LiBe⁶⁺ at a bond length of 2.5, lowest π state: a lower bound from the local energy, built term by term

An electron moves around two fixed nuclei on the z axis: A, of charge 4, at z = −1.25, and B, of charge 3, at z = 1.25. Its distances are a from A and b from B. E is the lowest level with angular momentum 1 about the z axis. In atomic units, without the constant Coulomb energy between A and B,
  H = −∇²/2 + V, with V = −4/a − 3/b.
A large variational calculation gives E ≈ −3.19627 (computed), and the continuum for this symmetry starts at 0. The task is to prove a lower bound without a basis set.

The configurations are |a − b| ≤ 2.5 ≤ a + b. Let c = (a² + b² − 6.25)/(2ab), the cosine of the angle between the directions to A and B. The lowest state is unique and has no nodes beyond those that its symmetry forces, so it is χ times a function of a and b, where χ = x + iy. As ∇²χ = 0, ∇²(χf) = χΔf, where Δf = ∇²f + 2∇χ·∇f/χ. Then
  |∇a|² = 1, |∇b|² = 1, ∇a·∇b = c, Δa = 4/a, Δb = 4/b.

The local energy of φ = χ exp(−S) is
  W = Hφ/φ = V + ΔS/2 − |∇S|²/2.
For any state ψ of this form, integration by parts gives ⟨ψ|H − W|ψ⟩ = ∫|∇ψ − ψ∇φ/φ|²/2 ≥ 0, so E ≥ inf W (Barta's inequality). Here S must be finite inside the region. It may have cusps, but no kink across a surface, which would add a delta function to W. W is concave in the coefficients of S, so optimizing them is a convex problem with one constraint for each configuration, and only a few constraints are active. Adding a multiple of f to S changes W at the rate Δf/2 − ∇S·∇f. It can raise the best bound by at most its coefficient times the sum of these rates, weighted by the active constraints' Lagrange multipliers. Limits are for ε → 0⁺. Where W diverges, the constraint is that its leading coefficient is not negative, and the rates are those of that coefficient. The rates use the printed coefficients. Multipliers and optimized values are only computed. The multipliers add up to 1, apart from those where W diverges, and negligible ones are left out. “Proved” means that W ≥ the bound, with its denominators cleared, was verified rigorously for all configurations by Bernstein subdivision. Proved bounds are rounded down, and the gaps and their percentages come from the bounds and E as printed.

Start with S = αa + βb, for which
  W = 2(α − 2)/a + (2β − 3)/b − α²/2 − β²/2 − αβc.
With β = 1.5 and α = 2, E ≥ −6.2 is proved, which leaves a gap of 3.0 to the computed E.
At the optimum, the active constraints are:
  (1) a = 1, b = 3.5 (on the axis, on the side of A): W = −α²/2 − αβ − β²/2 + 2α + 4β/7 − 34/7, multiplier 1
  (2) a = 2.5 + ε, b = ε (at B): εW → 2β − 3, multiplier 1.5
  (3) a = ε, b = 2.5 + ε (at A): εW → 2α − 4, multiplier 0.75
Constraint (1) lies on a = b − 2.5, where
  W = (2β − 3)/b − (α + β)²/2 + 4(α − 2)/(2b − 5).

Each new term comes from a scan of simple ones, with constants sized from the variational wave function. Every candidate in turn is added, with all the coefficients roughly optimized, and one is picked by how much of the gap it closes, with a penalty for a long Δf. The other candidates shown are sampled afterwards, favouring those that gain, but leaving out any that beat it or nearly tie. Pairs of the candidates shown are tried too, though some may be skipped. A pair is kept only if it looks clearly better than those tried that include the term picked and have no tiny coefficient. The search also tries dropping a term that it added earlier, or changing any constant in it. These tries are reported only when they are adopted.

Round 1. About 50 candidates are tried for a term γf, including these:
  f = ln(5 + (a − b)²), Δf = 8(a − b)/(a(5 + (a − b)²)) − 8(a − b)/(b(5 + (a − b)²)) + 4(1 − c)/(5 + (a − b)²) + 8(a − b)²(c − 1)/(5 + (a − b)²)².
  f = ab/(a + b), Δf = −(25ab − 8a⁴ − 8a³b − 8ab³ − 8b⁴)/(2ab(a + b)³).
  f = ln(1 + a), Δf = 4/(a(1 + a)) − 1/(1 + a)².
  f = ln(0.5 + a), Δf = 4/(a(0.5 + a)) − 1/(0.5 + a)².
One more from the sample is left out, because its weighted sum of rates is unreliable.
With all the coefficients optimized again:
  f | rates at (1), (2), (3) | weighted sum | best γ | bound
  ln(5 + (a − b)²) | −0.63, −0.89, −0.89 | −2.6 | −1.4 | −3.38
  ab/(a + b) | −1.1, 2, 2 | 3.4 | 2.2 | −3.58
  ln(1 + a) | −0.88, 0, 2 | 0.62 | no gain (meaning under about 1% of what is left to gain)
  ln(0.5 + a) | −1.2, 0, 4 | 1.8 | no gain
Keep ln(5 + (a − b)²), so that S = αa + βb + γ ln(5 + (a − b)²).
With γ = −1.4, β = 0.92 and α = 1.41, E ≥ −3.388 is proved, which leaves a gap of 0.19.
At the optimum, the active constraints are:
  (1) a = 1.47, b = 2.03 (on the side of A): multiplier 0.76
  (2) a = 0.5, b = 3 (on the axis, on the side of A): W = −α²/2 − αβ − β²/2 + 4α + 2β/3 − 40γ/27 − 9, multiplier 0.2
  (3) a = 3, b = 0.5 (on the axis, on the side of B): W = −α²/2 − αβ − β²/2 + 2α/3 + 4β − 40γ/27 − 22/3, multiplier 0.04
Constraint (3) lies on a = 2.5 + b, where
  W = (18β − 8γ − 27)/(9b) − (α + β)²/2 + 4(9α + 4γ − 18)/(9(5 + 2b)).

Round 2. About 45 candidates are tried for a term δf, including these:
  f = (a − b)⁶, Δf = 24(a − b)⁵/a − 24(a − b)⁵/b + 60(1 − c)(a − b)⁴.
  f = a²/(2 + a²), Δf = 4(10 + a²)/(2 + a²)³.
  f = ln(7.5 + a − b), Δf = 4/(a(7.5 + a − b)) − 4/(b(7.5 + a − b)) + 2(c − 1)/(7.5 + a − b)².
  f = ln(2 + (a − b)²), Δf = 8(a − b)/(a(2 + (a − b)²)) − 8(a − b)/(b(2 + (a − b)²)) + 4(1 − c)/(2 + (a − b)²) + 8(a − b)²(c − 1)/(2 + (a − b)²)².
  f = (a − b)⁴, Δf = 16(a − b)³/a − 16(a − b)³/b + 24(1 − c)(a − b)².
  f = ab/(a + b).
With all the coefficients optimized again:
  f | rates at (1), (2), (3) | weighted sum | best δ | bound
  (a − b)⁶ | 3.2, −2000, −2000 | −480 | −0.00037 | −3.285
  a²/(2 + a²) | −0.243, 0.879, −0.203 | −0.017 | no gain
  ln(7.5 + a − b) | −0.12, 0.67, −0.33 | 0.030 | 3.9 | −3.294
  ln(2 + (a − b)²) | 0.97, −2.0, −2.0 | 0.26 | 0.44 | −3.334
  (a − b)⁴ | 4.2, −210, −210 | −47 | −0.0028 | −3.278
  ab/(a + b) | −0.201, 1.05, 1.05 | 0.099 | 0.24 | −3.369
Keep (a − b)⁴, so that S = αa + βb + γ ln(5 + (a − b)²) + δ(a − b)⁴.
With δ = −0.003, γ = −1.1, β = 0.86 and α = 1.41, E ≥ −3.28 is proved, which leaves a gap of 0.084.
At the optimum, the active constraints are:
  (1) a = 0.81, b = 2.73 (on the side of A): multiplier 0.5
  (2) a = 1.36, b = 2.17 (on the side of A): multiplier 0.47
  (3) a = 3, b = 0.5 (on the axis, on the side of B): multiplier 0.03

Round 3. About 45 candidates are tried for a term ηf, including these:
  f = ln(1 + a + b), Δf = 4/(a(1 + a + b)) + 4/(b(1 + a + b)) − 2(1 + c)/(1 + a + b)².
  f = ln(1 + (a − b)²), Δf = 8(a − b)/(a(1 + (a − b)²)) − 8(a − b)/(b(1 + (a − b)²)) + 4(1 − c)/(1 + (a − b)²) + 8(a − b)²(c − 1)/(1 + (a − b)²)².
  f = ln(1 + a).
  f = 1/(a² + b²), Δf = −2(25 + 2a² + 2b²)/(a² + b²)³.
  f = ln(a + b), Δf = 4/(a(a + b)) + 4/(b(a + b)) − 2(1 + c)/(a + b)².
  f = a/(10 + b), Δf = 4/(a(10 + b)) − 4a/(b(10 + b)²) − 2c/(10 + b)² + 2a/(10 + b)³.
With all the coefficients optimized again:
  f | rates at (1), (2), (3) | weighted sum | best η | bound
  ln(1 + a + b) | −0.074, −0.050, −0.071 | −0.063 | −0.49 | −3.248
  ln(1 + (a − b)²) | −0.76, 0.81, −2.3 | −0.068 | no gain
  ln(1 + a) | 0.050, −0.21, −0.43 | −0.087 | −0.18 | −3.267
  1/(a² + b²) | 0.068, 0.040, 0.13 | 0.057 | 0.17 | −3.269
  ln(a + b) | −0.12, −0.083, −0.13 | −0.10 | −0.28 | −3.251
  a/(10 + b) | 0.029, −0.026, −0.21 | −0.0040 | −3.8 | −3.263
Keep ln(1 + a + b), so that S = αa + βb + γ ln(5 + (a − b)²) + δ(a − b)⁴ + η ln(1 + a + b).
With η = −0.5, δ = −0.003, γ = −1.09, β = 0.975 and α = 1.521, E ≥ −3.251 is proved, which leaves a gap of 0.055.
At the optimum, the active constraints are:
  (1) a = 1.53, b = 2.34 (on the side of A): multiplier 0.59
  (2) a = 0.98, b = 2.89 (on the side of A): multiplier 0.28
  (3) a = 0.295, b = 2.205 (between A and B, on the side of A): multiplier 0.08
  (4) a = 3.2, b = 0.7 (on the axis, on the side of B): multiplier 0.05
  (5) a = 2.5 + ε, b = ε (at B): εW → 2β − 8γ/9 − 125δ + 4η/7 − 3, multiplier 0.00046
Constraint (3) lies on a = 1.25 + 0.5ℓ, b = 1.25 − 0.5ℓ for some ℓ, where
  W = 24δℓ² + 8(7α + 2η − 14)/(7(5 + 2ℓ)) + 32δℓ³/(5 + 2ℓ) + 16γℓ/((5 + 2ℓ)(5 + ℓ²)) + 4γ/(5 + ℓ²) − 16γℓ/((5 + ℓ²)(5 − 2ℓ)) − 8γℓ²/(5 + ℓ²)² + 4(14β + 4η − 21)/(7(5 − 2ℓ)) − 32δℓ³/(5 − 2ℓ) − (α − β + 8δℓ³ + 4γℓ/(5 + ℓ²))²/2.

Round 4. About 40 candidates are tried for a term ζf, including these:
  f = (a − b)⁵, Δf = 20(a − b)⁴/a − 20(a − b)⁴/b + 40(1 − c)(a − b)³.
  f = ln(3 + a − b), Δf = 4/(a(3 + a − b)) − 4/(b(3 + a − b)) + 2(c − 1)/(3 + a − b)².
  f = ab/(1 + ab), Δf = −(25 − 20a² − 25ab − 20b² − 4a³b − 4ab³)/(4ab(1 + ab)³).
  f = ab/(3 + ab), Δf = −3(75 − 60a² − 25ab − 60b² − 4a³b − 4ab³)/(4ab(3 + ab)³).
With all the coefficients optimized again:
  f | rates at (1), (2), (3), (4), (5) | weighted sum | best ζ | bound
  (a − b)⁵ | −9.3, −25, −110, −440, −390 | −43 | −0.00091 | −3.224
  ln(3 + a − b) | −0.38, 0.14, 0.63, −0.41, −0.36 | −0.16 | −0.098 | −3.238
  ab/(1 + ab) | −0.15, −0.25, 3.2, −0.29, 5 | 0.085 | no gain
  ab/(3 + ab) | −0.181, −0.227, 2.25, −0.138, 1.67 | 0.0035 | no gain
Keep (a − b)⁵, so that S = αa + βb + γ ln(5 + (a − b)²) + δ(a − b)⁴ + η ln(1 + a + b) + ζ(a − b)⁵.
With ζ = −0.0009, η = −0.5, δ = −0.0051, γ = −0.87, β = 0.8685 and α = 1.614, E ≥ −3.226 is proved, which leaves a gap of 0.030.
At the optimum, the active constraints are:
  (1) a = 1.35, b = 2.53 (on the side of A): multiplier 0.747
  (2) a = 0.7, b = 3.2 (on the axis, on the side of A): multiplier 0.09
  (3) a = 0.35, b = 2.15 (between A and B, on the side of A): multiplier 0.08
  (4) a = 1.03, b = 2.85 (on the side of A): multiplier 0.07
  (5) a = 2.29, b = 0.21 (between A and B, on the side of B): multiplier 0.01
  (6) a = 3, b = 0.9 (on the side of B): multiplier 0.003

Round 5. About 35 candidates are tried for a term κf, including these:
  f = ln(3 + a² + b²), Δf = (85 + 12a² + 12b²)/(3 + a² + b²)².
  f = a², Δf = 10. It makes ε²W → −2κ² at a = 1/ε + 2.5, b = 1/ε, so κ = 0.
  f = ln(1 + (a − b)²).
  f = ln(a² + b²), Δf = (25 + 12a² + 12b²)/(a² + b²)².
  f = (a − b)⁶.
With all the coefficients optimized again:
  f | rates at (1), (2), (3), (4), (5), (6) | weighted sum | best κ | bound
  ln(3 + a² + b²) | −0.178, −0.727, 1.95, −0.307, 1.36, −0.501 | −0.052 | no gain
  ln(1 + (a − b)²) | 0.23, −1.5, −1.8, −0.47, −6.3, −1.1 | −0.21 | −0.035 | −3.2193
  ln(a² + b²) | −0.32, −0.99, 3.1, −0.48, 2.0, −0.72 | −0.096 | no gain
  (a − b)⁶ | 46, −1300, 460, 120, −630, −130 | −44 | −0.00012 | −3.2220
Keep ln(1 + (a − b)²), so that S = αa + βb + γ ln(5 + (a − b)²) + δ(a − b)⁴ + η ln(1 + a + b) + ζ(a − b)⁵ + κ ln(1 + (a − b)²).
With κ = −0.03, ζ = −0.0012, η = −0.5, δ = −0.00625, γ = −0.771, β = 0.855 and α = 1.624, E ≥ −3.221 is proved, which leaves a gap of 0.025.

In all, S = 1.624a + 0.855b − 0.771 ln(5 + (a − b)²) − 0.00625(a − b)⁴ − 0.5 ln(1 + a + b) − 0.0012(a − b)⁵ − 0.03 ln(1 + (a − b)²)
gives E ≥ −3.221. The gap is 0.82% of the first one, and 0.77% of the binding energy. Optimized, all the terms give −3.219, and leaving out one that was added earlier would give:
  without ln(5 + (a − b)²): −3.300
  without (a − b)⁴: −3.292
  without ln(1 + a + b): −3.250
  without (a − b)⁵: −3.248